Is there a bond in the 3dσg state of an electron and the charges 0.8 and 0.8?

An electron in ℝ³ has H = −½Δ − 0.8/r_A − 0.8/r_B in atomic units, with A and B fixed R apart. In ξ = (r_A+r_B)/R and η = (r_B−r_A)/R, the level that becomes 3d in the united atom, 3dσg, has axial angular momentum m = 0, no node in ξ and 2 nodes in η. With its energy E(R), does W = E + 0.64/R have a well, or dip under its limit at infinite R?

Bounds are rounded outwards (lower ones down, upper ones up), with the well's depth rounded down and distances after "good to" up. The percentage comes from the printed numbers.

At large R, 3dσg becomes the symmetric pair of n = 2 parabolic states with n₁ = 0, n₂ = 1, at −2/25. There W ≈ −2/25 − 4/(25R) − 3/R² − 15/(2R³) (uncertified), which attracts at long range through the charges 0.8 and −0.2 of the fragments.

With E = −2p²/R², 2r_Ar_B(H−E) is the sum of X = −∂(ξ²−1)∂ + p²(ξ²−1) − 1.6Rξ on ξ > 1 and Y = −∂(1−η²)∂ + p²(1−η²) on |η| < 1. X's lowest eigenvalue α and Y's third β grow with p and cancel at the level, so 3dσg lies above a trial energy exactly when α + β > 0 there. On Laguerre and Legendre series, X and Y are diagonal plus a sum of squares. Dropping the squares beyond a cut gives exact floors under α and β, and zeroing the coefficients beyond it gives ceilings.
An uncertified scan of the curve suggests three distances, and their energies the trial value W = −0.126, where p² = 0.32R + 0.063R²:
R = 8, p² ≈ 6.5920: α ≥ −9.4 and β ≥ 9.6, so α + β ≥ 0.2.
R = 10, p² ≈ 9.5000: α ≤ −11.65 and β ≤ 11.60, so α + β ≤ −0.05.
R = 12, p² ≈ 12.912: α ≥ −13.90 and β ≥ 13.99, so α + β ≥ 0.09.
So W is under −0.126 at 10 but above it at 8 and 12, and has a minimum between. Shorter cuts at N Laguerre and L Legendre terms of the right parity show how many that takes:
N | L | W(8) ≥ | W(10) ≤ | W(12) ≥ | well? | time
2 | 3 | −0.1204 | −0.1269 | −0.1278 | undecided | 4 ms
2 | 4 | −0.1198 | −0.1270 | −0.1249 | yes | 3 ms
3 | 5 | −0.1196 | −0.1270 | −0.1248 | yes | 3 ms

Closer triples narrow it. W(10.2) is at least 5.1×10⁻⁵ under W(10) and 2.9×10⁻⁵ under W(10.4). W(10.22) is at least 5.3×10⁻⁷ under W(10.2) and 2.6×10⁻⁷ under W(10.24). W(10.224) is at least 1.5×10⁻⁹ under W(10.222) and 6.4×10⁻⁹ under W(10.226). So a minimum lies within 0.002 of 10.224, where W ≤ −0.127.

Here are more enclosures along 3dσg. The kinetic energy T, and W's slope, which the virial theorem gives as −(W+T)/R from unrounded values, are uncertified.
R | E | W + 2/25 | T | slope
6.1 | [−0.1948, −0.1947] | [−0.0099, −0.0097] | 0.242 | −0.025
8.2 | [−0.1992, −0.1991] | [−0.0412, −0.0410] | 0.179 | −0.0071
10.2 | [−0.1899, −0.1898] | [−0.0472, −0.0470] | 0.128 | −5×10⁻⁵
13 | [−0.1716, −0.1715] | [−0.0424, −0.0422] | 0.0869 | 0.0027
16 | [−0.1536, −0.1535] | [−0.0336, −0.0335] | 0.0672 | 0.0029
26 | [−0.1180, −0.1179] | [−0.0134, −0.0132] | 0.0643 | 0.0011
40 | [−0.1022, −0.1021] | [−0.0062, −0.0061] | 0.0772 | 0.00022

To cover the gaps between these points, note that the product RE falls as R grows, with slope −T. So a floor under E at R keeps W ≥ −0.17 inwards as far as (RE + 0.64)/(−0.17):
E(40) ≥ −0.103 gives RW ≥ −3.48, good to 21.
E(21) ≥ −0.132 gives RW ≥ −2.132, good to 12.6.
E(12.6) ≥ −0.175 gives RW ≥ −1.565, good to 9.3.
E(9.3) ≥ −0.195 gives RW ≥ −1.1735, good to 7.
E(7) ≥ −0.2 gives RW ≥ −0.76, good to 4.5.
E(4.5) ≥ −0.176 gives RW ≥ −0.152, good to 0.9.
E(0.9) ≥ −0.144 gives RW ≥ 0.5104, good to 0.
That is 7 steps. W ≥ −0.135 takes 15 steps (30 ms). W ≥ −0.1285 takes 36 steps (70 ms).

So the least W for R ≤ 40 is in [−0.1285, −0.127], a gap of 3.2% of the depth 0.0470 that comes next. 3dσg is bound by at least 0.0470 hartree (1.2 eV) against −2/25. Multiplying both charges by t, at R/t, multiplies E by t² and the repulsion by t³, so it stays bound for t < 1 + 0.0470×10.224/0.64, which is at least 1.75.